Traces of powers of H for six Pauli strings on three qubits

Each site has a spin ½ with Pauli matrices X, Y, Z, and a string is a product of these. From symmetries and four moments of the spectrum, bound the lowest eigenvalue E₀ of
  (a) H = −Z₁ − Y₁ − Z₁Y₃ − Z₂X₃ + Z₁Y₂Z₃ + X₁Y₂Y₃
  (b) H = −Z₁ − 2Y₁ + 2Z₁Y₃ − 4Z₂X₃ − 4Z₁Y₂Z₃ + 3X₁Y₂Y₃
  (c) H = −Z₁ + 3Y₁ + 2Z₁Y₃ + 2Z₂X₃ − 2Z₁Y₂Z₃ + 3X₁Y₂Y₃

Bounds are rounded outwards (lower ones down, upper ones up). Percentages come from the rounded numbers as printed.

(a) Let τ be the trace divided by 8, which picks out the constant term. Then τ(H) = 0 and τ(H²) = 1 + 1 + 1 + 1 + 1 + 1 = 6. The commuting pairs give
  2(−Z₁)(−Z₁Y₃) = 2Y₃
  2(−Z₁)(−Z₂X₃) = 2Z₁Z₂X₃
  2(−Z₁)(Z₁Y₂Z₃) = −2Y₂Z₃
  2(−Y₁)(−Z₂X₃) = 2Y₁Z₂X₃
  2(−Z₂X₃)(Z₁Y₂Z₃) = 2Z₁X₂Y₃
  2(−Z₂X₃)(X₁Y₂Y₃) = −2X₁X₂Z₃
  2(Z₁Y₂Z₃)(X₁Y₂Y₃) = 2Y₁X₃
so H² = 6 + 2Y₃ + 2Z₁Z₂X₃ − 2Y₂Z₃ + 2Y₁Z₂X₃ + 2Z₁X₂Y₃ − 2X₁X₂Z₃ + 2Y₁X₃. Pairing equal strings, τ(H³) = 0 and τ(H⁴) = 6² + 2² + 2² + 2² + 2² + 2² + 2² + 2² = 64.

By Samuelson's inequality, a value taken by a fraction w of a list is within √(variance·(1/w − 1)) of its mean. With w = 1/8, E₀ ≥ −√(6·7) = −√42 ≥ −6.4808.

The string X₁Z₂Y₃ anticommutes with every term, so −E₀ is a level of equal multiplicity, and E₀² fills at least 1/4 of the spectrum of H². For H², the variance is τ(H⁴) − τ(H²)². Here the mean is 6 and the variance is 64 − 36 = 28. So E₀² ≤ 6 + √(28·3) = 6 + 2√21, and E₀ ≥ −3.8943.

The best mixed state proportional to (H − b)² has as its energy the lower root of τ(H²)x² − τ(H³)x − τ(H²)². From 6x² − 36 = 0, E₀ ≤ −√6 ≤ −2.4494. To do better, take the state (unnormalized, with Z = 1 on ↑):
  6|↑↑↑⟩ + (5 + 2i)|↑↑↓⟩ + (2 − 5i)|↑↓↑⟩ + 5i|↑↓↓⟩ + (−1 + 3i)|↓↑↑⟩ + 3i|↓↑↓⟩ − |↓↓↑⟩ + |↓↓↓⟩ on sites 1, 2 and 3, with ⟨Y₁⟩ = 23/70, ⟨Z₁⟩ = 7/10, ⟨Z₁Y₃⟩ = 5/14, ⟨Z₂X₃⟩ = 13/14, ⟨X₁Y₂Y₃⟩ = −41/70, ⟨Z₁Y₂Z₃⟩ = −61/70
This gives ⟨H⟩ = −7/10 − 23/70 − 5/14 − 13/14 − 61/70 − 41/70 = −132/35 ≤ −3.7714.

Hence −3.8943 ≤ E₀ ≤ −3.7714, a gap of 3.3% of the trial energy's depth below the spectrum's mean (at 0). Numerically (uncertified) E₀ ≈ −3.7915, so the lower bound has 84% of the slack.

(b) Here τ(H²) = 1 + 4 + 4 + 16 + 16 + 9 = 50. The commuting pairs give
  2(−Z₁)(2Z₁Y₃) = −4Y₃
  2(−Z₁)(−4Z₂X₃) = 8Z₁Z₂X₃
  2(−Z₁)(−4Z₁Y₂Z₃) = 8Y₂Z₃
  2(−2Y₁)(−4Z₂X₃) = 16Y₁Z₂X₃
  2(−4Z₂X₃)(−4Z₁Y₂Z₃) = −32Z₁X₂Y₃
  2(−4Z₂X₃)(3X₁Y₂Y₃) = −24X₁X₂Z₃
  2(−4Z₁Y₂Z₃)(3X₁Y₂Y₃) = −24Y₁X₃
so H² = 50 − 4Y₃ + 8Z₁Z₂X₃ + 8Y₂Z₃ + 16Y₁Z₂X₃ − 32Z₁X₂Y₃ − 24X₁X₂Z₃ − 24Y₁X₃. Pairing equal strings, τ(H³) = 0 and τ(H⁴) = 50² + 4² + 8² + 8² + 16² + 32² + 24² + 24² = 5076.

With w = 1/8, E₀ ≥ −√(50·7) = −5√14 ≥ −18.7083.

The string X₁Z₂Y₃ anticommutes with every term, so E₀² fills at least 1/4 of the spectrum of H². Here the mean is 50 and the variance is 5076 − 2500 = 2576. So E₀² ≤ 50 + √(2576·3) = 50 + 4√483, and E₀ ≥ −11.7435.

From 50x² − 2500 = 0, E₀ ≤ −5√2 ≤ −7.0710. To do better, take the state:
  (1 − 5i)|↑↑↑⟩ − 5i|↑↑↓⟩ + 6|↑↓↑⟩ + (−6 − i)|↑↓↓⟩ − 3|↓↑↑⟩ + (−3 − i)|↓↑↓⟩ + (−1 + 5i)|↓↓↑⟩ − 5i|↓↓↓⟩ on sites 1, 2 and 3, with ⟨Y₁⟩ = 30/97, ⟨Z₁⟩ = 27/97, ⟨Z₁Y₃⟩ = −19/97, ⟨Z₂X₃⟩ = 95/97, ⟨X₁Y₂Y₃⟩ = −86/97, ⟨Z₁Y₂Z₃⟩ = 90/97
This gives ⟨H⟩ = −27/97 − 2·(30/97) + 2·(−19/97) − 4·(95/97) − 4·(90/97) + 3·(−86/97) = −1123/97 ≤ −11.5773.

Hence −11.7435 ≤ E₀ ≤ −11.5773, a gap of 1.4% of the trial energy's depth below the spectrum's mean (at 0). Numerically E₀ ≈ −11.6164, so the lower bound has 76% of the slack.

(c) Here τ(H²) = 1 + 9 + 4 + 4 + 4 + 9 = 31. The commuting pairs give
  2(−Z₁)(2Z₁Y₃) = −4Y₃
  2(−Z₁)(2Z₂X₃) = −4Z₁Z₂X₃
  2(−Z₁)(−2Z₁Y₂Z₃) = 4Y₂Z₃
  2(3Y₁)(2Z₂X₃) = 12Y₁Z₂X₃
  2(2Z₂X₃)(−2Z₁Y₂Z₃) = 8Z₁X₂Y₃
  2(2Z₂X₃)(3X₁Y₂Y₃) = 12X₁X₂Z₃
  2(−2Z₁Y₂Z₃)(3X₁Y₂Y₃) = −12Y₁X₃
so H² = 31 − 4Y₃ − 4Z₁Z₂X₃ + 4Y₂Z₃ + 12Y₁Z₂X₃ + 8Z₁X₂Y₃ + 12X₁X₂Z₃ − 12Y₁X₃. Pairing equal strings, τ(H³) = 0 and τ(H⁴) = 31² + 4² + 4² + 4² + 12² + 8² + 12² + 12² = 1505.

With w = 1/8, E₀ ≥ −√(31·7) = −√217 ≥ −14.7310.

The string X₁Z₂Y₃ anticommutes with every term, so E₀² fills at least 1/4 of the spectrum of H². Here the mean is 31 and the variance is 1505 − 961 = 544. So E₀² ≤ 31 + √(544·3) = 31 + 4√102, and E₀ ≥ −8.4498.

From 31x² − 961 = 0, E₀ ≤ −√31 ≤ −5.5677. To do better, take the state:
  (1 + 4i)|↑↑↑⟩ − 4i|↑↑↓⟩ − 6|↑↓↑⟩ + (−6 + 2i)|↑↓↓⟩ − 2|↓↑↑⟩ + (2 − i)|↓↑↓⟩ + (1 + 5i)|↓↓↑⟩ + 5i|↓↓↓⟩ on sites 1, 2 and 3, with ⟨Y₁⟩ = −88/169, ⟨Z₁⟩ = 49/169, ⟨Z₁Y₃⟩ = −46/169, ⟨Z₂X₃⟩ = −162/169, ⟨X₁Y₂Y₃⟩ = −128/169, ⟨Z₁Y₂Z₃⟩ = 136/169
This gives ⟨H⟩ = −49/169 + 3·(−88/169) + 2·(−46/169) + 2·(−162/169) − 2·(136/169) + 3·(−128/169) = −1385/169 ≤ −8.1952.

Hence −8.4498 ≤ E₀ ≤ −8.1952, a gap of 3.1% of the trial energy's depth below the spectrum's mean (at 0). Numerically E₀ ≈ −8.2346, so the lower bound has 85% of the slack.